Four pairs in 12 uncorrelated levels, with constant pairing

A grain has 12 twofold levels at ε₁, …, ε₁₂ = 0, 0.1, 2.4, 3.8, 3.8, 5.7, 5.9, 6.4, 7.9, 10.3, 10.8, 11. With b_i† creating a pair in level i and n_i = b_i†b_i = 0 or 1, H = Σ 2ε_i n_i − Σ G_ij b_i†b_j, where G_ij = 0.8 for all i and j. Bound the lowest energy E of 8 electrons that are all paired (495 states).

Bounds are rounded outwards (lower ones down, upper ones up). Gaps come from the printed numbers.

The best single filling of four levels gives E ≤ 12.6 − 3.2 = 9.4. ⟨H⟩ is linear in the positive matrix P_ij = ⟨b_i†b_j⟩ of trace 4, and a single pair's energies are ≥ −3.38, 0.10, 3.47, 6.22, …, so E ≥ 4·(−3.38) = −13.52. Yang's cap of 4·9/12 = 3 on P's eigenvalues gives E ≥ 3·(−3.38) + 1·0.10 ≥ −10.04.

Projected BCS gives E ≤ 2.375 and diagonalization gives E ≤ 2.317, a gain of 7.083 on the single filling, and gaps are shares of that. Minimizing ⟨H⟩ under more and more conditions that every state obeys (⪰ 0 marks a Gram matrix) gives lower bounds:
(1) P ⪰ 0, ⟨n_i⟩ ≤ 1 and Σ⟨n_i⟩ = 4 (78 moments, 30 ms): E ≥ −11.315, gap 192%. This optimum has |P(1,2)| = 1.00, above √((1 − ⟨n₁⟩)(1 − ⟨n₂⟩)) = √((1 − 1.00)(1 − 1.00)), which (2) forbids.
(2) Holes, ⟨b_i b_j†⟩ ⪰ 0 (78 moments, 30 ms): E ≥ −3.945, gap 88%.
(3) Positive density matrices for all 66 sets of two levels (144 moments, 0.2 s): E ≥ −3.945, no gain to these digits.
(4) ⟨n_i n_j⟩ ⪰ 0 and Σ_j ⟨n_i n_j⟩ = 4⟨n_i⟩ (144 moments, 0.2 s): E ≥ 2.078, gap 3.4%.
(5) The 24 matrices ⟨m b_i†b_j + (1 − m) b_j b_i†⟩ ⪰ 0, with m = n_k or 1 − n_k and i, j ≠ k (144 moments, 0.2 s): E ≥ 2.078, no gain to these digits.
(6) Both halves of (5) separately, with Σ_(k≠i,j) ⟨n_k b_i†b_j⟩ = 3 P_ij for i ≠ j (804 moments, 0.7 s): E ≥ 2.098, gap 3.1%.
At (5), dropping (2) gives 2.061, (3) gives −3.111 and (4) gives −0.158.

Some of the moments at some of these optima (uncertified), beside the trial states':
optimum | (1) | (2) | (4) | projected BCS | diagonalization
⟨n₁⟩ | 1.00 | 0.50 | 0.86 | 0.86 | 0.86
⟨n₂⟩ | 1.00 | 0.50 | 0.86 | 0.86 | 0.86
⟨n₃⟩ | 0.71 | 0.50 | 0.69 | 0.67 | 0.67
⟨n₄⟩ | 0.32 | 0.50 | 0.43 | 0.44 | 0.44
⟨n₅⟩ | 0.32 | 0.50 | 0.43 | 0.44 | 0.44
⟨n₆⟩ | 0.15 | 0.41 | 0.19 | 0.19 | 0.19
⟨n₇⟩ | 0.14 | 0.37 | 0.17 | 0.18 | 0.18
⟨n₈⟩ | 0.12 | 0.30 | 0.14 | 0.15 | 0.15
⟨n₁₂⟩ | 0.04 | 0.08 | 0.04 | 0.04 | 0.04
P(4,1) | 0.57 | 0.50 | 0.18 | 0.20 | 0.20
P(4,3) | 0.48 | 0.50 | 0.27 | 0.28 | 0.28
P(4,5) | 0.32 | 0.50 | 0.38 | 0.30 | 0.31
P(4,6) | 0.22 | 0.45 | 0.22 | 0.23 | 0.23
P(4,12) | 0.12 | 0.20 | 0.10 | 0.11 | 0.11
P's top eigenvalue | 4.00 | 4.00 | 2.13 | 2.13 | 2.12

In all, E is 2.098 to 2.317, with the lower bound from step (6), whose own certificate isn't printed. Other sectors are bounded by separate runs of step (6) and of the trial states. A single electron added to level 5 blocks it and brings ε = 3.8, for an energy of 8.829 to 9.021, while 4 pairs have 2.098 to 2.317 and 5 have 9.034 to 9.287. The first minus the mean of the other two, an odd–even difference, is 3.027 to 3.455, so an unpaired electron in this level costs energy.